The order of the low levels of He₂H₃⁵⁺ (flat bow tie, R = 1.5 bohr)

Two electrons move in the continuum around fixed nuclei: the equilateral triangles H(1)–He(1)–He(2) and H(1)–H(2)–H(3), of side R, point in opposite directions from H(1), in one plane, with He(1) on the same side as H(2), where R = 1.5. In atomic units Ĥ = h₁ + h₂ + 1/r₁₂, with h = −∇²/2 − 1/r_H(1) − 2/r_He(1) − 2/r_He(2) − 1/r_H(2) − 1/r_H(3). Energies omit the nuclear repulsion, 3·1/1.5 + 2·2/1.5 + 4/1.5 + 2·2/2.598 + 2·2/3 ≈ 10.206. The point group is C2v, with H(1) at (0, 0, −0.37), He(1) at (0, 0.75, 0.93) and H(2) at (0, 0.75, −1.67) and the others placed by symmetry. Levels are numbered 1¹A₁, 2¹A₁, … in each sector. How much of their order can be proved?

Bounds are rounded outwards (lower ones down, upper ones up). Gaps come from the printed numbers.

The states of h below −1.19 are counted by the eigenvalues above 1 of its Birman–Schwinger kernel. Expanding that in 1925 Sturmians, with a bound on the rest, shows that eigenvalue number 28 is at most 0.983, so there are only 27: 12×a₁ + 6×b₂ + 6×b₁ + 3×a₂. Gaussian orbitals |i⟩ approximate those, and 3×b₂ + 3×a₁ + b₁ + a₂ more allow for correlation. Bounds on their residuals prove h ≥ Σ eᵢ|i⟩⟨i| − 1.19(1 − P), where P projects on all 35. These are the main ones used below, with their radius about the centre of charge, their mean inverse distance from each kind of centre (which shows where they sit) and their e:

orbital | √⟨r²⟩ | ⟨1/r_H(1)⟩ | ⟨1/r_He(1)⟩ | ⟨1/r_H(2)⟩ | e
1a₁ | 1.21 | 0.85 | 1.32 | 0.40 | −5.161
1b₂ | 1.42 | 0.67 | 1.44 | 0.37 | −4.181
2a₁ | 1.39 | 1.24 | 0.66 | 0.77 | −3.843
1b₁ | 1.65 | 0.69 | 0.67 | 0.42 | −2.901
3a₁ | 1.9 | 0.84 | 0.56 | 0.82 | −2.864
2b₂ | 1.9 | 0.68 | 0.50 | 0.79 | −2.677
4a₁ | 2.1 | 0.56 | 0.60 | 0.40 | −2.342

Without repulsion a configuration has its bare energy, the sum of its e. A state with an electron outside P is only known to lie above −5.161 − 1.19 = −6.351, a ceiling on every bound from these orbitals. Bazley's projection restores part of the repulsion: by Cauchy–Schwarz, 1/r₁₂ is at least the operator that is (Q r₁₂ Q)⁻¹ on a set Q of configurations and 0 elsewhere, so that replacement lowers every level. Here Q holds all 1225 products, and the true Ĥ in the same space gives upper bounds (50 s). Each gap is relative to the level's distance below the one-electron ion at −5.157.

level | leading configuration (uncertified) | its bare energy | lower | upper | gap
1¹A₁ | (1a₁)² 96% | −5.161 − 5.161 = −10.322 | −9.424 | −9.369 | 1.3%
1³B₂ | 1a₁ 1b₂ 99% | −5.161 − 4.181 = −9.342 | −8.704 | −8.685 | 0.54%
1³A₁ | 1a₁ 2a₁ 98% | −5.161 − 3.843 = −9.004 | −8.472 | −8.454 | 0.55%
2¹A₁ | 1a₁ 2a₁ 91% | −5.161 − 3.843 = −9.004 | −8.365 | −8.328 | 1.2%
1¹B₂ | 1a₁ 1b₂ 92% | −5.161 − 4.181 = −9.342 | −8.276 | −8.183 | 3.1%
2³A₁ | 1a₁ 3a₁ 97% | −5.161 − 2.864 = −8.025 | −7.538 | −7.507 | 1.3%
3¹A₁ | (1b₂)² 54% | −4.181 − 4.181 = −8.362 | −7.530 | −7.471 | 2.5%
2³B₂ | 1b₂ 2a₁ 94% | −4.181 − 3.843 = −8.024 | −7.509 | −7.491 | 0.77%
2¹B₂ | 1b₂ 2a₁ 58% | −4.181 − 3.843 = −8.024 | −7.504 | −7.483 | 0.90%
1³B₁ | 1a₁ 1b₁ 97% | −5.161 − 2.901 = −8.062 | −7.493 | −7.467 | 1.1%
4¹A₁ | 1a₁ 3a₁ 52% | −5.161 − 2.864 = −8.025 | −7.422 | −7.331 | 4.2%
1¹B₁ | 1a₁ 1b₁ 93% | −5.161 − 2.901 = −8.062 | −7.416 | −7.365 | 2.3%
3³B₂ | 1a₁ 2b₂ 94% | −5.161 − 2.677 = −7.838 | −7.387 | −7.370 | 0.77%
3¹B₂ | 1a₁ 2b₂ 57% | −5.161 − 2.677 = −7.838 | −7.310 | −7.263 | 2.2%
3³A₁ | 1a₁ 4a₁ 93% | −5.161 − 2.342 = −7.503 | −7.021 | −7.004 | 0.92%
5¹A₁ | 1a₁ 4a₁ 64% | −5.161 − 2.342 = −7.503 | −6.986 | −6.954 | 1.8%

The same calculation puts every other level at −6.953 or above, so exactly 9·1 + 7·3 = 30 states lie lower, counting each level's spin and spatial degeneracy. The proved order is 1¹A₁ < 1³B₂ < 1³A₁ < 2¹A₁ < 1¹B₂ < {2³A₁, 3¹A₁, 2³B₂, 2¹B₂, 1³B₁} < {4¹A₁, 1¹B₁, 3³B₂} < 3¹B₂ < 3³A₁ < 5¹A₁, with chains of overlapping enclosures in braces. Within braces, 2³A₁ lies below 2¹B₂ and 1³B₁. Repulsion puts 2¹A₁ below 1¹B₂, although 1a₁ 2a₁ starts 0.338 above 1a₁ 1b₂.

Separate Temple–Lehmann bounds with correlated Gaussians narrow 1¹A₁ to [−9.3751063, −9.3750470], 1³B₂ to [−8.6865523, −8.6865172], 1³A₁ to [−8.455630, −8.455435], 2³B₂ to [−7.4959, −7.4921] and 3³B₂ to [−7.3771, −7.3716]. That also proves that 2³A₁ lies below 2³B₂.

Where one configuration makes up at least half of both a triplet and a singlet of the same symmetry, the best of these enclosures test Hund's rule. The means are those of the pure configuration in each spin:

configuration | levels | ⟨r₁₂⟩ | ⟨1/r₁₂⟩ | singlet − triplet | lower level
1a₁ 1b₂ | 1³B₂, 1¹B₂ | 1.70, 1.05 | 0.664, 1.29 | [0.4105172, 0.5035523] | triplet
1a₁ 2a₁ | 1³A₁, 2¹A₁ | 2.03, 1.75 | 0.565, 0.764 | [0.090435, 0.127630] | triplet
1a₁ 3a₁ | 2³A₁, 4¹A₁ | 2.34, 2.24 | 0.517, 0.639 | [0.085, 0.207] | triplet
1b₂ 2a₁ | 2³B₂, 2¹B₂ | 2.08, 2.02 | 0.552, 0.643 | [−0.0119, 0.0129] | undecided
1a₁ 1b₁ | 1³B₁, 1¹B₁ | 1.88, 1.67 | 0.616, 0.765 | [0.051, 0.128] | triplet
1a₁ 2b₂ | 3³B₂, 3¹B₂ | 2.41, 2.39 | 0.476, 0.519 | [0.0616, 0.1141] | triplet
1a₁ 4a₁ | 3³A₁, 5¹A₁ | 2.22, 2.16 | 0.533, 0.635 | [0.018, 0.067] | triplet